The magnetization curve of the spin-1 Heisenberg comb with two-spin teeth

Each cell n ∈ ℤ has spins aₙ, bₙ and cₙ of length 1 (ħ = 1), and

H = H₀ − h Sᶻ_total, with H₀ = Σₙ [aₙ·aₙ₊₁ + aₙ·bₙ + bₙ·cₙ].

Bound M, the ground state's Sᶻ per cell, for h ≥ 0.

Bounds on energies, M and h are rounded outwards (lower ones down, upper ones up). Widths come from the printed bounds.

Let e(h) be the ground-state energy per cell. At h = 3, the translates of

K = a₁·a₂ + a₁·b₁ + b₁·c₁ − 2.25 aᶻ₁ − 0.75 aᶻ₂ − 3 bᶻ₁ − 3 cᶻ₁

add up to H. The lowest sectors of K begin at −7.023 for total Sᶻ = 1 (16 states), −7.5293 for 2 (10), −7.257 for 3 (4) and −6 for 4 (1). So e(3) ≥ −7.530.

Below, L ≤ e comes in the same way from clusters of up to seven spins, with optimized weights. These are separate certificates, which are not printed, and L(3) = −7.228 improves on the bound from K. A matrix-product state with ⟨H₀⟩ ≤ ε and magnetization m (both rounded safely) gives e ≤ U = ε − hm, rounded up. Reversing all spins shows that M ≥ 0 for h > 0. A ground state at h is a trial state at h′, so (h′ − h)M ≤ U(h) − L(h′), and the best h′ on each side gives the last column. A cluster certificate proves M = 3 for h > 5.324.

h | ε | m | U | L | proved M
0 | −4.0417 | 0 | −4.0417 | −4.198 | within ±0.48
0.5 | −3.9489 | 0.3413 | −4.1195 | −4.28 | 0 to 0.80
1 | −3.7184 | 0.654 | −4.3724 | −4.516 | 0.18 to 1.12
1.5 | −3.3039 | 0.9829 | −4.7782 | −4.928 | 0.52 to 1.47
2 | −2.6183 | 1.3739 | −5.3661 | −5.511 | 0.87 to 1.85
2.5 | −1.793 | 1.7415 | −6.1467 | −6.288 | 1.27 to 2.17
3 | −0.9096 | 2.0639 | −7.1013 | −7.228 | 1.62 to 2.39
3.5 | −0.136 | 2.3029 | −8.1961 | −8.337 | 1.93 to 2.58
4 | 0.5588 | 2.4885 | −9.3952 | −9.484 | 2.16 to 2.72
4.5 | 1.237 | 2.6483 | −10.6803 | −10.785 | 2.39 to 2.82
5 | 1.9614 | 2.8007 | −12.0421 | −12.112 | 2.55 to 2.92
5.5 | 3 | 3 | −13.5 | −13.5 | 3

The trial magnetization rises at every step of this grid until it saturates.

At h = 2.5, the rows 2 and 3 give (−5.511 + 6.1467)/0.5 ≤ M ≤ (−6.1467 + 7.228)/0.5. That interval depends on the cluster (a run of sites in the order a₁, b₁, c₁, a₂, …) as follows. The row a₁…a₂ beats the −7.530 of K on the same cluster, because K has simple weights in place of the optimal ones.

best of up to three clusters of each length, by the sum of both L | L(2) | L(3) | M(2.5) | width, as a part of saturation | time
a₁…a₂ | −5.765 | −7.511 | 0.76 to 2.73 | 66% | 0.04 s
a₁…b₂ | −5.735 | −7.447 | 0.82 to 2.61 | 60% | 0.1 s
a₁…c₂ | −5.698 | −7.438 | 0.89 to 2.59 | 57% | 0.1 s
first table (up to 7 spins) | −5.511 | −7.228 | 1.27 to 2.17 | 30% | 0.7 s

The rounded table can't prove an exactly flat plateau, but it limits how wide one can be. A state of magnetization M has ⟨H₀⟩ ≥ L + hM for every row of the first table. To be a ground state it must lie at or below every trial energy, which is possible only between the fields listed here for chosen values of M.

M | ⟨H₀⟩ ≥ | lowest h | highest h
0 | −4.198 | 0 | (−3.9489 + 4.198)/0.3413 ≤ 0.73
1 | −3.428 | (−3.428 + 3.7184)/(1 − 0.654) ≥ 0.83 | (−2.6183 + 3.428)/(1.3739 − 1) ≤ 2.17
2 | −1.228 | (−1.228 + 2.6183)/(2 − 1.3739) ≥ 2.22 | (−0.136 + 1.228)/(2.3029 − 2) ≤ 3.61